H₈⁷⁺ as a square antiprism: a two-sided bound from Temple's inequality, with the next level bounded by Sturmians

An electron moves around these fixed nuclei, with positions (x, y, z) in bohr:
  1: charge 1 at (0.85, 0, 0.5)
  2: charge 1 at (0, 0.85, 0.5)
  3: charge 1 at (−0.85, 0, 0.5)
  4: charge 1 at (0, −0.85, 0.5)
  5: charge 1 at (0.6, 0.6, −0.5)
  6: charge 1 at (−0.6, 0.6, −0.5)
  7: charge 1 at (−0.6, −0.6, −0.5)
  8: charge 1 at (0.6, −0.6, −0.5)
E is the ground-state energy. In atomic units, without the constant repulsion between the nuclei, H = −∇²/2 + V, where V is the sum over the nuclei of −(charge)/(distance from the nucleus). Write Δ for ∇².
A variational calculation with many Gaussians gives E ≈ −6.3462 (computed). It guides the search, but the proof does not rely on it. The task is to bound E from both sides, without a basis set. Proved bounds are rounded outwards at each step, and the window comes from the printed bounds.

Let E₁ be the next level among states that are even in x and y, as the lowest one is. On these states (H − E)(H − E₁) ≥ 0, as no level lies between. For a trial state with mean ⟨H⟩ < E₁ and variance σ² = ⟨H²⟩ − ⟨H⟩², that gives
  ⟨H⟩ − σ²/(E₁ − ⟨H⟩) ≤ E ≤ ⟨H⟩ (Temple's inequality).
E₁ may be replaced by a proved lower bound that is still above ⟨H⟩, but not by a variational estimate, which is too high. So first bound E₁ from below.

Let T = (k² − ∇²)/2. By the Birman–Schwinger principle, H has as many levels below −k²/2 as −kT⁻¹V has eigenvalues above k. For one nucleus of charge Z, that operator's eigenvalues are Z/n, and its eigenfunctions are the Sturmians of shell n, which are hydrogen-like orbitals that all have the exponent k. Keep the shells n ≤ N on each nucleus, and raise its other eigenvalues to Z/(N + 1). In the inner product ⟨f|T|g⟩, that gives
  −kT⁻¹V ≤ C + F,
where the number C is the sum of Z/(N + 1) over the nuclei, and F is the sum of Z(1/n − 1/(N + 1)) times the projection on each shell that is kept. F has finite rank, so its eigenvalues are those of a small matrix of the Sturmians' overlaps. These are polynomials times exponentials, such as (1 + kR) exp(−kR) for two 1s Sturmians a distance R apart. If C plus F's second largest eigenvalue on these states is at most k, then E₁ ≥ −k²/2. Here are the smallest such k, rounded up, as shells are added:
  N | size of the matrix | C | k | F's two largest eigenvalues | −k²/2, rounded down
  1 | 3 | 4.000 | 4.5 | 0.563, 0.499 | −10.13
  2 | 13 | 2.667 | 3.39 | 1.189, 0.721 | −5.75
  3 | 34 | 2.000 | 3.1 | 1.921, 1.092 | −4.81
At k = 3.1, the condition was verified in interval arithmetic, which proves E₁ ≥ −4.81.

Terms that are alike share a coefficient, and are written as sums:
  Σ is over all the nuclei
  Σ_K is over the pairs (1, 2), (1, 4), (2, 3), (3, 4), (5, 6), (5, 8), (6, 7) and (7, 8), 1.2 apart
  Σ_L is over the pairs (1, 5), (1, 8), (2, 5), (2, 6), (3, 6), (3, 7), (4, 7) and (4, 8), 1.2 apart
  Σ_M is over the pairs (1, 3), (2, 4), (5, 7) and (6, 8), 1.7 apart
  Σ_T is over the triples (1, 2, 5), (1, 4, 8), (2, 3, 6), (3, 4, 7), (5, 6, 2), (5, 8, 1), (6, 7, 3) and (7, 8, 4)
  Σ_U is over the triples (1, 2, 3), (1, 4, 3), (2, 1, 4), (2, 3, 4), (5, 6, 7), (5, 8, 7), (6, 5, 8) and (6, 7, 8)
Inside a sum, a, b and d are the electron's distances from the first, second and third nucleus. So |∇a| = 1 and Δa = 2/a, and c = ∇a·∇b is the cosine of the angle between the directions to the two nuclei. Also r² = x² + y² + z².

Now take ψ = P, with P a combination of Slater-like functions, so that Hψ = VP − ΔP/2. The variance is the mean square of Hψ/ψ − ⟨H⟩, the deviation of the local energy. The tables of regions show where that is large, but do not steer the search. Each round scans a fixed list of functions, with exponents and constants sized from the variational calculation, skipping any that are nearly combinations of those in use. Of the candidates that do not raise ⟨H⟩ too far, it keeps the one that gives the least σ². The others shown are sampled afterwards, favouring a low σ² or ⟨H⟩ but leaving out near-ties with the one kept. These rounds are only computed, and the last state is then treated rigorously.

Using the computed E, draw an exponent at random near 0.9√(−2E), and round it. Start with equal orbitals on all the nuclei, P = Σ(exp(−3.3a)).
Then ⟨H⟩ ≈ −5.31 and σ² ≈ 31. Temple's correction is about 31/0.50 ≈ 62.

Round 1. The variance comes from these regions:
  region | probability | share of σ² | mean deviation there
  within 0.5 of a nucleus | 55% | 90% | 2
  elsewhere | 45% | 10% | −2.5
Some of the candidates have these Laplacians:
  f = Σ_M(ab exp(−3a − 3b)), Δf = Σ_M((2a/b + 2b/a − 6a(2 + c) − 6b(2 + c) + 2c + 18ab(1 + c)) exp(−3a − 3b)).
  f = Σ(exp(−3.3a)/(1 + a)), Δf = Σ((−6.6/(a(1 + a)) + 10.89/(1 + a) − 2/(a(1 + a)²) + 6.6/(1 + a)² + 2/(1 + a)³) exp(−3.3a)).
  f = Σ_K((a + b) exp(−1.65a − 1.65b)), Δf = Σ_K((2/a − 3.3(a + b)/a + 2/b − 3.3(a + b)/b − 6.6(1 + c) + 5.445(1 + c)(a + b)) exp(−1.65a − 1.65b)).
  f = Σ_L((a² − b²) exp(−10a) + (b² − a²) exp(−10b)), Δf = Σ_L((−60a + 20b²/a + 100a² − 100b² + 40bc) exp(−10a) + (20a²/b − 60b − 100a² + 40ac + 100b²) exp(−10b)).
  f = exp(−3.3√(2 + r²)), Δf = (10.89r²/(2 + r²) + 3.3r²/((2 + r²)√(2 + r²)) − 9.9/√(2 + r²)) exp(−3.3√(2 + r²)).
  f = r² exp(−3.3√(2 + r²)), Δf = (6 + 10.89r⁴/(2 + r²) + 3.3r⁴/((2 + r²)√(2 + r²)) − 23.1r²/√(2 + r²)) exp(−3.3√(2 + r²)).
With the coefficients that minimize σ² for each of the 81 candidates, the results include:
  function | its coefficient | ⟨H⟩ | σ²
  Σ_M(ab exp(−3a − 3b)) | 180 | −6.133 | 1.48
  Σ(exp(−3.3a)/(1 + a)) | −0.76 | −6.034 | 2.83
  Σ_K((a + b) exp(−1.65a − 1.65b)) | 11 | −6.254 | 0.337
  Σ_L((a² − b²) exp(−10a) + (b² − a²) exp(−10b)) | 0.12 | −5.611 | 10.6
  exp(−3.3√(2 + r²)) | 460 | −6.319 | 0.253
  Σ_T((a + b + d) exp(−1.1a − 1.1b − 1.1d)) | 6.6 | −6.282 | 0.227
  r² exp(−3.3√(2 + r²)) | 460 | −5.336 | 2.33
Keep Σ_T((a + b + d) exp(−1.1a − 1.1b − 1.1d)). Rounded, P = Σ(exp(−3.3a)) + 7 Σ_T((a + b + d) exp(−1.1a − 1.1b − 1.1d)).
Then ⟨H⟩ ≈ −6.28 and σ² ≈ 0.23. Temple's correction is about 0.23/1.5 ≈ 0.15.

Round 2. The variance comes from these regions:
  region | probability | share of σ² | mean deviation there
  within 0.5 of a nucleus | 36% | 20% | −0.11
  elsewhere | 64% | 80% | 0.1
Some of the candidates have these Laplacians:
  f = Σ(a exp(−3.3a)), Δf = Σ((2/a − 13.2 + 10.89a) exp(−3.3a)).
  f = Σ(exp(−6a)), Δf = Σ((36 − 12/a) exp(−6a)).
  f = Σ_L((a + b)² exp(−1.65a − 1.65b)), Δf = Σ_L((4(a + b)/a − 3.3(a + b)²/a + 4(a + b)/b − 3.3(a + b)²/b + 4(1 + c) − 13.2(1 + c)(a + b) + 5.445(1 + c)(a + b)²) exp(−1.65a − 1.65b)).
With the coefficients that minimize σ² for each of the 80 candidates, the results include:
  function | its coefficient | ⟨H⟩ | σ²
  Σ(a exp(−3.3a)) | −2.2 | −6.289 | 0.216
  Σ(exp(−6a)) | no gain (meaning under about 1%)
  exp(−3.3√(2 + r²)) | 310 | −6.335 | 0.0817
  Σ_L((a + b)² exp(−1.65a − 1.65b)) | −2.1 | −6.308 | 0.167
Keep exp(−3.3√(2 + r²)). Rounded, P = Σ(exp(−3.3a)) + 2.4 Σ_T((a + b + d) exp(−1.1a − 1.1b − 1.1d)) + 300 exp(−3.3√(2 + r²)).
Then ⟨H⟩ ≈ −6.335 and σ² ≈ 0.082. Temple's correction is about 0.082/1.5 ≈ 0.055.

Round 3. The variance comes from these regions:
  region | probability | share of σ² | mean deviation there
  within 0.5 of a nucleus | 35% | 53% | −0.21
  elsewhere | 65% | 47% | 0.11
Some of the candidates have these Laplacians:
  f = Σ_M((a − b) exp(−3.3a) + (b − a) exp(−3.3b)), Δf = Σ_M((2/a − 6.6(a − b)/a − 2/b + 6.6(c − 1) + 10.89(a − b)) exp(−3.3a) + (−2/a + 2/b − 6.6(b − a)/b + 6.6(c − 1) + 10.89(b − a)) exp(−3.3b)).
  f = Σ_K((a − b) exp(−3.3a) + (b − a) exp(−3.3b)), Δf = Σ_K((2/a − 6.6(a − b)/a − 2/b + 6.6(c − 1) + 10.89(a − b)) exp(−3.3a) + (−2/a + 2/b − 6.6(b − a)/b + 6.6(c − 1) + 10.89(b − a)) exp(−3.3b)).
With the coefficients that minimize σ² for each of the 79 candidates, the results include:
  function | its coefficient | ⟨H⟩ | σ²
  Σ_M((a − b) exp(−3.3a) + (b − a) exp(−3.3b)) | 0.35 | −6.3416 | 0.0310
  Σ_M(ab exp(−3a − 3b)) | 42 | −6.3365 | 0.0729
  Σ_K((a − b) exp(−3.3a) + (b − a) exp(−3.3b)) | 0.23 | −6.3422 | 0.0283
Keep Σ_K((a − b) exp(−3.3a) + (b − a) exp(−3.3b)). Rounded, P = Σ(exp(−3.3a)) + 0.5 Σ_T((a + b + d) exp(−1.1a − 1.1b − 1.1d)) + 100 exp(−3.3√(2 + r²)) + 0.23 Σ_K((a − b) exp(−3.3a) + (b − a) exp(−3.3b)).
Then ⟨H⟩ ≈ −6.342 and σ² ≈ 0.029. Temple's correction is about 0.029/1.5 ≈ 0.019.

Round 4. The variance comes from these regions:
  region | probability | share of σ² | mean deviation there
  within 0.5 of a nucleus | 36% | 49% | −0.05
  elsewhere | 64% | 51% | 0.03
Some of the candidates have these Laplacians:
  f = z² exp(−3.3√(2 + r²))/(2 + r²), Δf = (2/(2 + r²) − 23.1z²/((2 + r²)√(2 + r²)) − 14z²/(2 + r²)² + 10.89r²z²/(2 + r²)² + 16.5r²z²/((2 + r²)²√(2 + r²)) + 8r²z²/(2 + r²)³) exp(−3.3√(2 + r²)).
  f = Σ(a exp(−10a)), Δf = Σ((2/a − 40 + 100a) exp(−10a)).
  f = Σ_L(exp(−1.65a − 1.65b)), Δf = Σ_L((−3.3/a − 3.3/b + 5.445(1 + c)) exp(−1.65a − 1.65b)).
With the coefficients that minimize σ² for each of the 76 candidates, the results include:
  function | its coefficient | ⟨H⟩ | σ²
  Σ_T(exp(−1.1a − 1.1b − 1.1d)) | 1.2 | −6.3457 | 0.00668
  z² exp(−3.3√(2 + r²))/(2 + r²) | −23 | −6.3431 | 0.0267
  Σ(a exp(−10a)) | no gain
  Σ_L(exp(−1.65a − 1.65b)) | 0.70 | −6.3456 | 0.00815
Keep Σ_T(exp(−1.1a − 1.1b − 1.1d)). Rounded, P = Σ(exp(−3.3a)) + 0.3 Σ_T((a + b + d) exp(−1.1a − 1.1b − 1.1d)) + 120 exp(−3.3√(2 + r²)) + 0.23 Σ_K((a − b) exp(−3.3a) + (b − a) exp(−3.3b)) + 1.2 Σ_T(exp(−1.1a − 1.1b − 1.1d)).
Then ⟨H⟩ ≈ −6.3457 and σ² ≈ 0.0068. Temple's correction is about 0.0068/1.5 ≈ 0.0045.

Round 5. The variance comes from these regions:
  region | probability | share of σ² | mean deviation there
  within 0.5 of a nucleus | 37% | 46% | −0.02
  elsewhere | 63% | 54% | 0.01
Some of the candidates have these Laplacians:
  f = Σ_K((a² − b²) exp(−6a) + (b² − a²) exp(−6b)), Δf = Σ_K((−36a + 12b²/a + 36a² − 36b² + 24bc) exp(−6a) + (12a²/b − 36b − 36a² + 24ac + 36b²) exp(−6b)).
  f = exp(−3.3√(0.5 + r²)), Δf = (10.89r²/(0.5 + r²) + 3.3r²/((0.5 + r²)√(0.5 + r²)) − 9.9/√(0.5 + r²)) exp(−3.3√(0.5 + r²)).
With the coefficients that minimize σ² for each of the 70 candidates, the results include:
  function | its coefficient | ⟨H⟩ | σ²
  z² exp(−3.3√(2 + r²))/(2 + r²) | 52 | −6.34597 | 0.00375
  Σ_M(ab exp(−3a − 3b)) | 15 | −6.34596 | 0.00272
  Σ_U(exp(−1.1a − 1.1b − 1.1d)) | 1.1 | −6.34596 | 0.00368
  Σ_K((a² − b²) exp(−6a) + (b² − a²) exp(−6b)) | no gain
  exp(−3.3√(0.5 + r²)) | −2.8 | −6.34602 | 0.00354
Keep Σ_M(ab exp(−3a − 3b)). Rounded, P = Σ(exp(−3.3a)) + 0.4 Σ_T((a + b + d) exp(−1.1a − 1.1b − 1.1d)) + 110 exp(−3.3√(2 + r²)) + 0.208 Σ_K((a − b) exp(−3.3a) + (b − a) exp(−3.3b)) + 1.6 Σ_T(exp(−1.1a − 1.1b − 1.1d)) + 15 Σ_M(ab exp(−3a − 3b)).
Then ⟨H⟩ ≈ −6.3459 and σ² ≈ 0.0028. Temple's correction is about 0.0028/1.5 ≈ 0.0019.

Round 6. The variance comes from these regions:
  region | probability | share of σ² | mean deviation there
  within 0.5 of a nucleus | 37% | 37% | −0.01
  elsewhere | 63% | 63% | 0.01
Some of the candidates have these Laplacians:
  f = exp(−6√(0.5 + r²)), Δf = (36r²/(0.5 + r²) + 6r²/((0.5 + r²)√(0.5 + r²)) − 18/√(0.5 + r²)) exp(−6√(0.5 + r²)).
  f = Σ_M(exp(−3a − 3b)), Δf = Σ_M((−6/a − 6/b + 18 + 18c) exp(−3a − 3b)).
With the coefficients that minimize σ² for each of the 68 candidates, the results include:
  function | its coefficient | ⟨H⟩ | σ²
  Σ_U((a + b + d) exp(−1.1a − 1.1b − 1.1d)) | 0.21 | −6.34613 | 0.00180
  exp(−6√(0.5 + r²)) | −4.8 | −6.34607 | 0.00189
  Σ_K((a + b) exp(−1.65a − 1.65b)) | 0.33 | −6.34614 | 0.00176
  exp(−3.3√(0.5 + r²)) | −1.8 | −6.34610 | 0.00182
  Σ_M(exp(−3a − 3b)) | no gain
Keep Σ_K((a + b) exp(−1.65a − 1.65b)). Rounded, P = Σ(exp(−3.3a)) + 0.17 Σ_T((a + b + d) exp(−1.1a − 1.1b − 1.1d)) + 120 exp(−3.3√(2 + r²)) + 0.2 Σ_K((a − b) exp(−3.3a) + (b − a) exp(−3.3b)) + 2.1 Σ_T(exp(−1.1a − 1.1b − 1.1d)) + 15.5 Σ_M(ab exp(−3a − 3b)) + 0.334 Σ_K((a + b) exp(−1.65a − 1.65b)).
Then ⟨H⟩ ≈ −6.3461 and σ² ≈ 0.0018. Temple's correction is about 0.0018/1.5 ≈ 0.0012.

Round 7. The variance comes from these regions:
  region | probability | share of σ² | mean deviation there
  within 0.5 of a nucleus | 37% | 57% | −0.01
  elsewhere | 63% | 43% | 0.003
Some of the candidates have these Laplacians:
  f = Σ(a³ exp(−3.3a)), Δf = Σ((12a − 26.4a² + 10.89a³) exp(−3.3a)).
  f = Σ_M((a + b)² exp(−1.65a − 1.65b)), Δf = Σ_M((4(a + b)/a − 3.3(a + b)²/a + 4(a + b)/b − 3.3(a + b)²/b + 4(1 + c) − 13.2(1 + c)(a + b) + 5.445(1 + c)(a + b)²) exp(−1.65a − 1.65b)).
  f = z² exp(−3.3√(0.5 + r²))/(0.5 + r²), Δf = (2/(0.5 + r²) − 23.1z²/((0.5 + r²)√(0.5 + r²)) − 14z²/(0.5 + r²)² + 10.89r²z²/(0.5 + r²)² + 16.5r²z²/((0.5 + r²)²√(0.5 + r²)) + 8r²z²/(0.5 + r²)³) exp(−3.3√(0.5 + r²)).
With the coefficients that minimize σ² for each of the 63 candidates, the results include:
  function | its coefficient | ⟨H⟩ | σ²
  exp(−3.3√(0.5 + r²)) | −1.2 | −6.34614 | 0.00153
  Σ(a³ exp(−3.3a)) | −0.035 | −6.34616 | 0.00167
  Σ_M((a + b)² exp(−1.65a − 1.65b)) | −0.068 | −6.34614 | 0.00173
  z² exp(−3.3√(0.5 + r²))/(0.5 + r²) | no gain
  exp(−6√(0.5 + r²)) | −3.5 | −6.34615 | 0.00144
Keep exp(−6√(0.5 + r²)). Rounded, P = Σ(exp(−3.3a)) + 0.2 Σ_T((a + b + d) exp(−1.1a − 1.1b − 1.1d)) + 130 exp(−3.3√(2 + r²)) + 0.2 Σ_K((a − b) exp(−3.3a) + (b − a) exp(−3.3b)) + 1.9 Σ_T(exp(−1.1a − 1.1b − 1.1d)) + 13 Σ_M(ab exp(−3a − 3b)) + 0.24 Σ_K((a + b) exp(−1.65a − 1.65b)) − 3.5 exp(−6√(0.5 + r²)).
Then ⟨H⟩ ≈ −6.34614 and σ² ≈ 0.0015. Temple's correction is about 0.0015/1.5 ≈ 0.0010.
One more round still finds a gain, but only seven rounds were planned, so stop here.

For the last state kept, integration with interval arithmetic on boxes, with separate bounds at the nuclei and far away, gives −6.346225 ≤ ⟨H⟩ ≤ −6.346060 and σ² ≤ 0.00149. Temple's correction is at most 0.00149/1.53 ≤ 9.74×10⁻⁴, which proves −6.347199 ≤ E ≤ −6.346060, a window of 0.0011.